Lower bounds from spin-reflection positivity for a 13-site piece of the square lattice in the attractive Hubbard model

The sites, with one orbital each, lie on a square grid:

 1   2   3   4   5
 6       7   8   9
10  11  12      13

The 15 nearest-neighbour bonds are 1–2–3–4–5, 7–8–9, 10–11–12, 1–6, 3–7, 4–8, 5–9, 6–10, 7–12 and 9–13. The Hamiltonian is H = −Σ tᵢⱼhᵢⱼ + U Σ nᵢ↑nᵢ↓, where hᵢⱼ = Σσ (c†ᵢσ cⱼσ + h.c.) hops along a bond. The hopping tᵢⱼ is 0.3 on 5–9, and 1 on the other bonds, with U = −6.

E(N) is the lowest energy of this finite lattice model with N electrons. We certify E(4) and its even neighbours.

Bounds are rounded outwards (lower ones down, upper ones up), unless marked ≈. Differences and percentages come from the printed numbers, and errors marked < are rounded up.

Every multiplet of 4 electrons has a state with two of each spin. Its amplitudes form a 78×78 matrix W, indexed by the up and down occupations a and b. H acts as L(W) = TW + WT + D∘W, where T is the one-body operator for two spinless fermions, ∘ multiplies entries and D(a, b) = −6a·b. So D is minus a Gram matrix.

Replacing a Hermitian W by |W| can't raise that term and changes no other, so some lowest state has W₀ ⪰ 0 (Lieb). If W ≻ 0 and L(W) ⪰ eW, then E(4) tr(W₀W) = tr(W₀L(W)) ≥ e tr(W₀W). This matrix form of Barta's bound needs only 78×78 factorizations for 6,084 amplitudes. The one-electron levels are ±2.506, ±1.807, ±1.470, ±1.253, ±0.844, ±0.321 and 0. W = 1 has L(W) = 2T − 12, so the lowest two give e ≈ 2×(−4.313) − 12 = −20.626. The best determinant found gives −13.93987 and a converged Lanczos vector −14.86247. Errors below are measured from the latter, as shares of the correlation energy between the two, 0.92260.

The matrix exp(−βT) is a number-projected BCS state, and multiplying its entries by exp(−gD), a Gutzwiller factor, keeps it positive. With tr W² = 1 and δ = 10⁻⁷ added to the diagonal, the largest e and the Rayleigh quotient bracket E(4) (a dash is below −100):

β | g = 0 | g = 0.05 | g = 0.1 | g = 0.2 | g = 0.3
0.15 | [−17.6, −13.7] | [−18.2, −13.4] | [−18.8, −13.1] | [−19.5, −12.6] | [−20.0, −12.3]
0.3 | [−17.1, −14.45] | [−16.5, −14.25] | [−17.3, −13.92] | [−18.5, −13.2] | [−19.4, −12.7]
0.4 | [−27, −14.44] | [−15.64, −14.50] | [−16.5, −14.26] | [−17.9, −13.5] | [−19.0, −12.9]
0.7 | [−89, −13.6] | [−24.8, −14.43] | [−15.51, −14.66] | [−16.6, −14.16] | [−18.0, −13.3]
1.5 | [–, −12.1] | [−38, −13.3] | [−22.1, −14.24] | [−17.1, −14.57] | [−17.0, −13.90]
3 | [–, −11.3] | [−46, −12.5] | [−28, −13.5] | [−20.1, −14.42] | [−18.5, −14.00]

The best lower bound here, at β = 0.7 and g = 0.1, errs by 70%, and the best upper bound, at the same point, by 22%. Lanczos vectors grown from W = 1 needn't be positive, so δ is tuned for their lower bounds.

steps | least eigenvalue of W | δ | E(4) ≥ | error | E(4) ≤ | error
4 | 0.01 | 0.03 | −15.62 | 82% | −14.583 | 30%
8 | −0.01 | 0.03 | −15.88 | 110% | −14.819 | 4.7%
12 | 0.003 | 0.003 | −15.73 | 94% | −14.849 | 1.5%
16 | −0.002 | 0.01 | −15.96 | 119% | −14.8576 | 0.53%
24 | 5×10⁻⁴ | 0.001 | −15.05 | 20% | −14.86231 | 0.017%
32 | 8×10⁻⁴ | 10⁻⁴ | −14.891 | 3.1% | −14.86246 | 0.0011%
48 | 8×10⁻⁴ | 10⁻⁵ | −14.8638 | 0.14% | −14.86247 | <0.002%

After 107 Lanczos steps, W's eigenvalues begin 0.556, 0.380, 0.273, 0.247 and 0.240. With δ = 10⁻⁷ it proves −14.86249 ≤ E(4) ≤ −14.86247, in 0.1 s. Other sectors go the same way.

N | size of W | free electrons | E(N) ≥ | E(N) ≤ | E(N) − E(N − 2)
2 | 13 | −5.012 | −7.7021 | −7.7019 | –
4 | 78 | −8.626 | −14.8625 | −14.8624 | [−7.1606, −7.1603]
6 | 286 | −11.566 | −21.8774 | −21.8773 | [−7.0150, −7.0148]
8 | 715 | −14.072 | −28.7080 | −28.7079 | [−6.8307, −6.8305]

So at N = 4 the next pair costs 0.1453 to 0.1458 more than the last, against 0.674 for free electrons.